Anticommutation bounds for the XYZ model on an 8-site fragment of the square lattice

With Pauli matrices X, Y, Z on 8 sites, H is the sum of
XᵢXⱼ + 2YᵢYⱼ + 4ZᵢZⱼ on i–j = 1–2, 2–3, 2–5, 3–4, 3–6, 4–7, 5–6, 5–8, 6–7
Bound its lowest eigenvalue E₀.

Bounds, including those on the stars' eigenvalues, are rounded outwards (lower ones down, upper ones up). Percentages come from the printed bounds.

The 27 terms alone give E₀ ≥ −9×1 − 9×2 − 9×4 = −63. If strings P anticommute in pairs, (Σ cP)² = Σ c². Split H into such groups, and add up their minima:
  X₁X₂ ≥ −1
  2Y₁Y₂ ≥ −2
  4Z₁Z₂ + X₂X₃ + 2Y₂Y₅ ≥ −√21
  2Y₂Y₃ + X₃X₄ + 4Z₃Z₆ ≥ −√21
  4Z₂Z₃ + 2Y₃Y₄ + X₃X₆ ≥ −√21
  X₂X₅ + 2Y₅Y₆ + 4Z₅Z₈ ≥ −√21
  4Z₂Z₅ + X₅X₆ + 2Y₅Y₈ ≥ −√21
  4Z₃Z₄ + X₄X₇ ≥ −√17
  2Y₃Y₆ + 4Z₅Z₆ + X₆X₇ ≥ −√21
  2Y₄Y₇ + 4Z₆Z₇ ≥ −√20
  4Z₄Z₇ + 2Y₆Y₇ ≥ −√20
  X₅X₈ ≥ −1
So E₀ ≥ −2×1 − 2 − 6×√21 − √17 − 2×√20 ≥ −44.563.

Halving some terms between two groups does better:
  X₁X₂ + Y₂Y₃ + 2Z₂Z₅ ≥ −√6
  2Y₁Y₂ + 2Z₂Z₃ + 0.5X₂X₅ ≥ −√8.25
  4Z₁Z₂ + X₂X₃ + Y₂Y₅ ≥ −√18
  Y₂Y₃ + 2Z₃Z₄ + X₃X₆ ≥ −√6
  2Z₂Z₃ + X₃X₄ + Y₃Y₆ ≥ −√6
  0.5X₂X₅ + 2Y₅Y₆ + 4Z₅Z₈ ≥ −4.5
  Y₂Y₅ + 2Z₅Z₆ + X₅X₈ ≥ −√6
  2Z₂Z₅ + 0.5X₅X₆ + 2Y₅Y₈ ≥ −√8.25
  2Y₃Y₄ + 4Z₄Z₇ ≥ −√20
  2Z₃Z₄ + X₄X₇ ≥ −√5
  Y₃Y₆ + 2Z₅Z₆ + X₆X₇ ≥ −√6
  4Z₃Z₆ + 0.5X₅X₆ + 2Y₆Y₇ ≥ −4.5
  2Y₄Y₇ + 4Z₆Z₇ ≥ −√20
So E₀ ≥ −5×√6 − 2×√8.25 − √18 − 2×4.5 − 2×√20 − √5 ≥ −42.415.

Or split H into stars, each with half of each of one site's bonds. Their lowest eigenvalues are at least −3.5 for {1,8}, −6.859 for {2,3,5,6} and −4.925 for {4,7}, so E₀ ≥ −44.286.

From above, take a stabilizer state with Z₁Z₂ = Z₂Z₃ = Z₂Z₅ = Z₃Z₄ = Z₃Z₆ = Z₄Z₇ = Z₅Z₈ = −1. Then Z₅Z₆ = Z₂Z₃·Z₂Z₅·Z₃Z₆ = −1 and Z₆Z₇ = Z₃Z₄·Z₃Z₆·Z₄Z₇ = −1. The other 18 terms average 0, as each anticommutes with one of these (X₁X₂ with Z₂Z₃, Y₁Y₂ with Z₂Z₃, X₂X₃ with Z₁Z₂, Y₂Y₃ with Z₁Z₂, X₂X₅ with Z₁Z₂, Y₂Y₅ with Z₁Z₂, X₃X₄ with Z₂Z₃, Y₃Y₄ with Z₂Z₃, …). So E₀ ≤ −9×4 = −36.

Diagonalization certifies −39.99901 ≤ E₀ ≤ −39.99900. Relative to that upper bound, the groups are 6.0% off, the stars 11% and the stabilizer state 10%. A moment bound minimizes ⟨H⟩ requiring only ⟨O†O⟩ ≥ 0, for O in the span of 1 and:
  the 24 single Paulis (48 moments after symmetry): no gain over −63
  the 27 terms, knowing only which anticommute (Lovász): E₀ ≥ −42.184, 5.5% off
  the terms, with their true products (144 moments): E₀ ≥ −41.876, 4.7% off
  + all strings on a site or bond (276 moments): E₀ ≥ −40.612, 1.5% off
  + products of touching terms (918 moments, 2 s): E₀ ≥ −39.9991, <0.001% off
  + products of any two terms (2001 moments, 15 s): E₀ ≥ −39.9991, <0.001% off

Uncertified means of each type of term:
term | Lovász | last relaxation | a ground state
XX | −0.347 | −0.304 | −0.304
YY | −0.457 | −0.326 | −0.326
ZZ | −0.856 | −0.872 | −0.872